Ground-state bootstrap of a tetrahedron of quartic oscillators

On the whole of ℝ⁴, with ħ = 1, H = ½(p_x² + p_y² + p_z² + p_w²) + V and
  V = (x² + y² + z² + w²) + 0.25(x⁴ + y⁴ + z⁴ + w⁴) + 0.5(x²w² + x²y² + x²z² + y²w² + y²z² + z²w²) − 0.25(x + y + z + w).
Bound the ground energy E₀ on both sides.

Bounds, including derived ones, are rounded outwards (lower ones down, upper ones up). Widths, growth factors and percentages come from the printed numbers, and keep two significant digits.

Expanded, V = 0.25x⁴ + 0.5x²y² + 0.5x²z² + 0.5x²w² + 0.25y⁴ + 0.5y²z² + 0.5y²w² + 0.25z⁴ + 0.5z²w² + 0.25w⁴ + x² + y² + z² + w² − 0.25x − 0.25y − 0.25z − 0.25w. The ground state is invariant under (z, w) → (w, z), (y, z) → (z, y) and (x, y) → (y, x). The partial derivatives of V are
  V_x = x³ + xy² + xz² + xw² + 2x − 0.25
  V_y = x²y + y³ + yz² + yw² + 2y − 0.25
  V_z = x²z + y²z + z³ + zw² + 2z − 0.25
  V_w = x²w + y²w + z²w + w³ + 2w − 0.25
Stationarity, ⟨[H, O]⟩ = 0, gives
  O = xp_x: ⟨p_x²⟩ = ⟨x⁴⟩ + ⟨x²y²⟩ + ⟨x²z²⟩ + ⟨x²w²⟩ + 2⟨x²⟩ − 0.25⟨x⟩
  O = p_x: ⟨x³⟩ + ⟨xy²⟩ + ⟨xz²⟩ + ⟨xw²⟩ + 2⟨x⟩ − 0.25 = 0
So E₀ = ⟨ε⟩, with ε = 0.75x⁴ + 1.5x²y² + 1.5x²z² + 1.5x²w² + 0.75y⁴ + 1.5y²z² + 1.5y²w² + 0.75z⁴ + 1.5z²w² + 0.75w⁴ + 2x² + 2y² + 2z² + 2w² − 0.375x − 0.375y − 0.375z − 0.375w.

Every state has ⟨O†O⟩ ≥ 0, and the ground state also has ⟨O†[H, O]⟩ ≥ 0, as O cannot lower its energy. For O = ∂_x + W, with a polynomial W, these are ⟨P⟩ ≥ 0 and ⟨N⟩ ≥ 0, where
  P = xV_x + W² − W_x, N = ½V_xx − 2WV_x + 0.5|∇W|², and likewise in the other variables.

From below:
  O = ∂_x − 0.16 + 1.7x + 0.04x² + 0.04y² + 0.04z² + 0.04w²: P₁ = 1.0016x⁴ + 1.0032x²y² + 1.0032x²z² + 1.0032x²w² + 0.0016y⁴ + 0.0032y²z² + 0.0032y²w² + 0.0016z⁴ + 0.0032z²w² + 0.0016w⁴ + 0.136x³ + 0.136xy² + 0.136xz² + 0.136xw² + 4.8772x² − 0.0128y² − 0.0128z² − 0.0128w² − 0.874x − 1.6744
  O = ∂_y − 0.16 + 1.7y + 0.04x² + 0.04y² + 0.04z² + 0.04w²: P₂ = 0.0016x⁴ + 1.0032x²y² + 0.0032x²z² + 0.0032x²w² + 1.0016y⁴ + 1.0032y²z² + 1.0032y²w² + 0.0016z⁴ + 0.0032z²w² + 0.0016w⁴ + 0.136x²y + 0.136y³ + 0.136yz² + 0.136yw² − 0.0128x² + 4.8772y² − 0.0128z² − 0.0128w² − 0.874y − 1.6744
  O = ∂_z − 0.16 + 1.7z + 0.04x² + 0.04y² + 0.04z² + 0.04w²: P₃ = 0.0016x⁴ + 0.0032x²y² + 1.0032x²z² + 0.0032x²w² + 0.0016y⁴ + 1.0032y²z² + 0.0032y²w² + 1.0016z⁴ + 1.0032z²w² + 0.0016w⁴ + 0.136x²z + 0.136y²z + 0.136z³ + 0.136zw² − 0.0128x² − 0.0128y² + 4.8772z² − 0.0128w² − 0.874z − 1.6744
  O = ∂_w − 0.16 + 1.7w + 0.04x² + 0.04y² + 0.04z² + 0.04w²: P₄ = 0.0016x⁴ + 0.0032x²y² + 0.0032x²z² + 1.0032x²w² + 0.0016y⁴ + 0.0032y²z² + 1.0032y²w² + 0.0016z⁴ + 1.0032z²w² + 1.0016w⁴ + 0.136x²w + 0.136y²w + 0.136z²w + 0.136w³ − 0.0128x² − 0.0128y² − 0.0128z² + 4.8772w² − 0.874w − 1.6744
  ε − 0.5P₁ − 0.5P₂ − 0.5P₃ − 0.5P₄ = 0.2468x⁴ + 0.4936x²y² + 0.4936x²z² + 0.4936x²w² + 0.2468y⁴ + 0.4936y²z² + 0.4936y²w² + 0.2468z⁴ + 0.4936z²w² + 0.2468w⁴ − 0.068x³ − 0.068x²y − 0.068x²z − 0.068x²w − 0.068xy² − 0.068xz² − 0.068xw² − 0.068y³ − 0.068y²z − 0.068y²w − 0.068yz² − 0.068yw² − 0.068z³ − 0.068z²w − 0.068zw² − 0.068w³ − 0.4194x² − 0.4194y² − 0.4194z² − 0.4194w² + 0.062x + 0.062y + 0.062z + 0.062w + 3.3488
This equals 3.147 + vᵀGv, where the positive pivots of G's Gaussian elimination show that it is a sum of squares:
  v = (x² + y² + z² + w², w, z, y, x, 1), G = [0.2468, −0.034, −0.034, −0.034, −0.034, −0.22; −0.034, 0.0206, 0, 0, 0, 0.031; −0.034, 0, 0.0206, 0, 0, 0.031; −0.034, 0, 0, 0.0206, 0, 0.031; −0.034, 0, 0, 0, 0.0206, 0.031; −0.22, 0.031, 0.031, 0.031, 0.031, 0.2018], pivots ≈ 0.25, 0.016, 0.015, 0.012, 0.0059, 0.0047
Hence E₀ ≥ 3.147.

From above:
  O = ∂_x + 2x: N₅ = −4x⁴ − 4x²y² − 4x²z² − 4x²w² − 6.5x² + 0.5y² + 0.5z² + 0.5w² + x + 3
  O = ∂_y + 2y: N₆ = −4x²y² − 4y⁴ − 4y²z² − 4y²w² + 0.5x² − 6.5y² + 0.5z² + 0.5w² + y + 3
  O = ∂_z + 2z: N₇ = −4x²z² − 4y²z² − 4z⁴ − 4z²w² + 0.5x² + 0.5y² − 6.5z² + 0.5w² + z + 3
  O = ∂_w + 2w: N₈ = −4x²w² − 4y²w² − 4z²w² − 4w⁴ + 0.5x² + 0.5y² + 0.5z² − 6.5w² + w + 3
  −ε − 0.26N₅ − 0.26N₆ − 0.26N₇ − 0.26N₈ − 0.04V_x − 0.04V_y − 0.04V_z − 0.04V_w = 0.29x⁴ + 0.58x²y² + 0.58x²z² + 0.58x²w² + 0.29y⁴ + 0.58y²z² + 0.58y²w² + 0.29z⁴ + 0.58z²w² + 0.29w⁴ − 0.04x³ − 0.04x²y − 0.04x²z − 0.04x²w − 0.04xy² − 0.04xz² − 0.04xw² − 0.04y³ − 0.04y²z − 0.04y²w − 0.04yz² − 0.04yw² − 0.04z³ − 0.04z²w − 0.04zw² − 0.04w³ − 0.7x² − 0.7y² − 0.7z² − 0.7w² + 0.035x + 0.035y + 0.035z + 0.035w − 3.08
This equals −3.55 + vᵀGv:
  v = (x² + y² + z² + w², w, z, y, x, 1), G = [0.29, −0.02, −0.02, −0.02, −0.02, −0.36; −0.02, 0.02, 0, 0, 0, 0.0175; −0.02, 0, 0.02, 0, 0, 0.0175; −0.02, 0, 0, 0.02, 0, 0.0175; −0.02, 0, 0, 0, 0.02, 0.0175; −0.36, 0.0175, 0.0175, 0.0175, 0.0175, 0.47], pivots ≈ 0.29, 0.019, 0.019, 0.018, 0.018, 0.0083
Hence E₀ ≤ 3.55.

Give weight 1 to x, y, z and w and weight 2 to each momentum. Both conditions, for all O up to a total weight, and stationarity, for products of two such O, form a semidefinite program in the moments. Its least and greatest ⟨H⟩ bound E₀, and its duals are checked exactly. The width between the bounds is relative to the zero-point energy, E₀ − min V ≈ 3.39.

constraints | free moments | lower | upper | width | seconds
⟨V⟩ with position moments only | 11 | −0.0616 | none | — | 0.03
weight 2, without ⟨O†[H, O]⟩ ≥ 0 | 10 | 3.18 | none | — | 0.06
weight 2 (19 operators) | 13 | 3.18 | 3.51 | 0.097 | 0.08
weight 3 (55 operators) | 37 | 3.32591 | 3.3345 | 0.0025 | 0.3
weight 4 (140 operators) | 81 | 3.32625939 | 3.3262622 | 8.3×10⁻⁷ | 3
weight 5 (316 operators) | 179 | 3.32625941 | 3.32625942 | 2.9×10⁻⁹ | 50

Trial states give E₀ ≤ 3.3297 (Hartree product) and E₀ ≤ 3.32625942 (15 oscillator states a variable). The bootstrap's upper bound passes the first at weight 4.

With constraints left out at weight 3, each bound's distance from the opposite end of the best interval, [3.32625941, 3.32625942], grows by the factor in brackets:

restriction | lower | upper
momenta appear in no product | 3.3235 (×7.9) | 3.51 (×22)
no O above weight 2 mixes variables | 3.3197 (×19) | 3.347 (×2.5)
no O above weight 2 mixes three variables | 3.32591 (×1.0) | 3.3345 (×1.0)
⟨O†[H, O]⟩ ≥ 0 only to weight 2, stationarity kept | 3.18 (×420) | 3.51 (×22)
⟨O†O⟩ only to weight 2 | 3.279 (×140) | 3.390 (×7.7)

The same constraints bound other means. The further columns are uncertified.

mean of | certified at weight 3 | a loose optimum at weight 2, without ⟨O†[H, O]⟩ ≥ 0 | Hartree product state
x | [0.0700, 0.0712] | 0.067 | 0.070
x² | [0.2684, 0.2702] | 0.29 | 0.27
xy | [0.00427, 0.00518] | 0.0041 | 0.0049
x⁴ | [0.2112, 0.2186] | 0.16 | 0.21
p_x² | [0.9461, 0.9499] | 0.89 | 0.95

O = x − y − 0.01x² − 0.01xz − 0.01xw + 0.01y² + 0.01yz + 0.01yw − 0.03x³ + 0.03x²y − 0.03xy² + 0.03y³ has zero mean, ⟨O[H, O]⟩ ≤ 0.9336 and ⟨O²⟩ ≥ 0.4914, so E₁ − E₀ ≤ 1.900 (diagonalization gives 1.882). A Gaussian with variances 0.26, 0.26, 0.26 and 0.26, centred at (0.07, 0.07, 0.07, 0.07), gives E₀ ≤ 3.33367, above the best upper bound by 0.22% of the zero-point energy. The harmonic approximation min V + ½Σω, with min V ≈ −0.062 and ω ≈ 1.43, 1.43, 1.43, 1.48, gives 2.823, which is provably too low.